Two-mode Rabi model: which of two sectors lies lower

A doublet (σz = ±1, σ₊ = σ₋† = |↑⟩⟨↓|) couples to untruncated oscillators a and b. In units of a's quantum,
H = a†a + b†b + 0.5σz + 0.6(ab + a†b†)(σ₊ + σ₋).
E₁ is the lowest energy among the states that H connects to |0,0,↓⟩ (no quanta in a, none in b), and E₂ the same for |0,1,↑⟩. Enclose E₂ − E₁.

Bounds, which may include a small safety margin, are rounded outwards (lower ones down, upper ones up), and pivots are rounded down. Gaps come from the printed numbers.

First sector. abσ₊ annihilates |0,0,↓⟩, and a†b†σ₊ and a†b†σ₋ alternately generate |0,0,↓⟩, |1,1,↑⟩, |2,2,↓⟩, |3,3,↑⟩, |4,4,↓⟩, …. In this chain d(n) = ⟨n|H|n⟩ and β(n) = ⟨n−1|H|n⟩², counting sites from 0.
|2j,2j,↓⟩: d(2j) = 2j + 2j − 0.5 = 4j − 0.5, β(2j) = 0.36(2j)².
|2j+1,2j+1,↑⟩: d(2j+1) = (2j+1) + (2j+1) + 0.5 = 4j + 2.5, β(2j+1) = 0.36(2j+1)².
Thus d = −0.5, 2.5, 3.5, 6.5, 7.5, 10.5, 11.5, 14.5, … and β = 0, 0.36, 1.44, 3.24, 5.76, 9, 12.96, 17.64, ….

Second sector. abσ₋ annihilates |0,1,↑⟩, and a†b†σ₋ and a†b†σ₊ alternately generate |0,1,↑⟩, |1,2,↓⟩, |2,3,↑⟩, |3,4,↓⟩, |4,5,↑⟩, ….
|2j,2j+1,↑⟩: d(2j) = 2j + (2j+1) + 0.5 = 4j + 1.5, β(2j) = 0.36(2j+1)(2j).
|2j+1,2j+2,↓⟩: d(2j+1) = (2j+1) + (2j+2) − 0.5 = 4j + 2.5, β(2j+1) = 0.36(2j+2)(2j+1).
Thus d = 1.5, 2.5, 5.5, 6.5, 9.5, 10.5, 13.5, 14.5, … and β = 0, 0.72, 2.16, 4.32, 7.2, 10.8, 15.12, 20.16, ….

In the first sector, ψ = (50, −11, 4, −1) has Σψ² = 2638 and Σdψ² = −1250 + 302.5 + 56 + 6.5 = −885, and the links subtract 2(550√0.36 + 44√1.44 + 4√3.24) ≥ 780, so ⟨H⟩ ≤ (−885 − 780)/2638 ≤ −0.631. For any weight q > 0, a link can lower the energy by at most qψ(n)² + (β/q)ψ(n−1)², by a completed square. So H ≥ diag R, with R(n) = d(n) − q(n) − β(n+1)/q(n+1) and q(0) = 0. In the second sector, q(2j) = 2j+1 and q(2j+1) = 2j+2 give, for n ≥ 1,
R(2j) = 4j + 1.5 − (2j+1) − 0.36(2j+1) = 1.28j + 0.14,
R(2j+1) = 4j + 2.5 − (2j+2) − 0.36(2j+2) = 1.28j − 0.22.
Beyond site 3, R(n) ≥ R(5) = 2.34 ≥ x = 0.83, so there the pivots of H − x, eliminated inwards by p(n) = d(n) − x − β(n+1)/p(n+1), are at least q(n). From q(4) = 5, rounding down:
p(3): 5.67 − 7.2/5 → 4.23
p(2): 4.67 − 4.32/4.23 → 3.648
p(1): 1.67 − 2.16/3.648 → 1.077
p(0): 0.67 − 0.72/1.077 → 0.001
All are positive, so E₂ ≥ 0.83 > −0.631 ≥ E₁.

Conversely, for E₂, ψ = (10, −8, 3, −1) has Σψ² = 174 and Σdψ² = 150 + 160 + 49.5 + 6.5 = 366, and the links subtract 2(80√0.72 + 24√2.16 + 3√4.32) ≥ 218.78, so ⟨H⟩ ≤ (366 − 218.78)/174 ≤ 0.847. For E₁, q(2j) = 1.6(2j) and q(2j+1) = 1.6(2j+1) give
R(2j) = 4j − 0.5 − 1.6(2j) − 0.225(2j+1) = 0.35j − 0.725,
R(2j+1) = 4j + 2.5 − 1.6(2j+1) − 0.225(2j+2) = 0.35j + 0.45.
Beyond site 3, R(n) ≥ R(4) = −0.025 ≥ x = −0.633, and from q(4) = 6.4:
p(3): 7.133 − 5.76/6.4 → 6.233
p(2): 4.133 − 3.24/6.233 → 3.613
p(1): 3.133 − 1.44/3.613 → 2.734
p(0): 0.133 − 0.36/2.734 → 0.001
Hence 1.461 ≤ E₂ − E₁ ≤ 0.847 + 0.633 = 1.48.

With more digits, and the two gaps' sum relative to the splitting of about 1.47:
last site kept | E₁ | E₂ | both gaps/splitting | decided | time
1 | [−0.635, −0.615] | [0.77, 1.02] | 0.18 | yes | 7 ms
2 | [−0.6326, −0.6294] | [0.827, 0.878] | 0.037 | yes | 7 ms
3 | [−0.63173, −0.63139] | [0.831, 0.846] | 0.010 | yes | 7 ms
4 | [−0.631690, −0.631644] | [0.8360, 0.8384] | 0.0017 | yes | 8 ms
6 | [−0.63167961, −0.63167896] | [0.836838, 0.836905] | 4.6e-5 | yes | 7 ms
So 1.468516 ≤ E₂ − E₁ ≤ 1.468585 from the last row, against 2 without the coupling. The last row's upper states have ⟨a†a⟩ ≈ 0.0572, ⟨b†b⟩ ≈ 0.0572 and ⟨σz⟩ ≈ −0.908, against ⟨a†a⟩ ≈ 0.502, ⟨b†b⟩ ≈ 1.50 and ⟨σz⟩ ≈ 0.271 (uncertified).

With the couplings scaled by λ:
λ | E₂ − E₁
0.25 | [1.96, 1.97]
0.5 | [1.85, 1.86]
0.75 | [1.69, 1.70]
1 | [1.46, 1.47]
1.25 | [1.17, 1.18]
1.5 | [0.768, 0.769]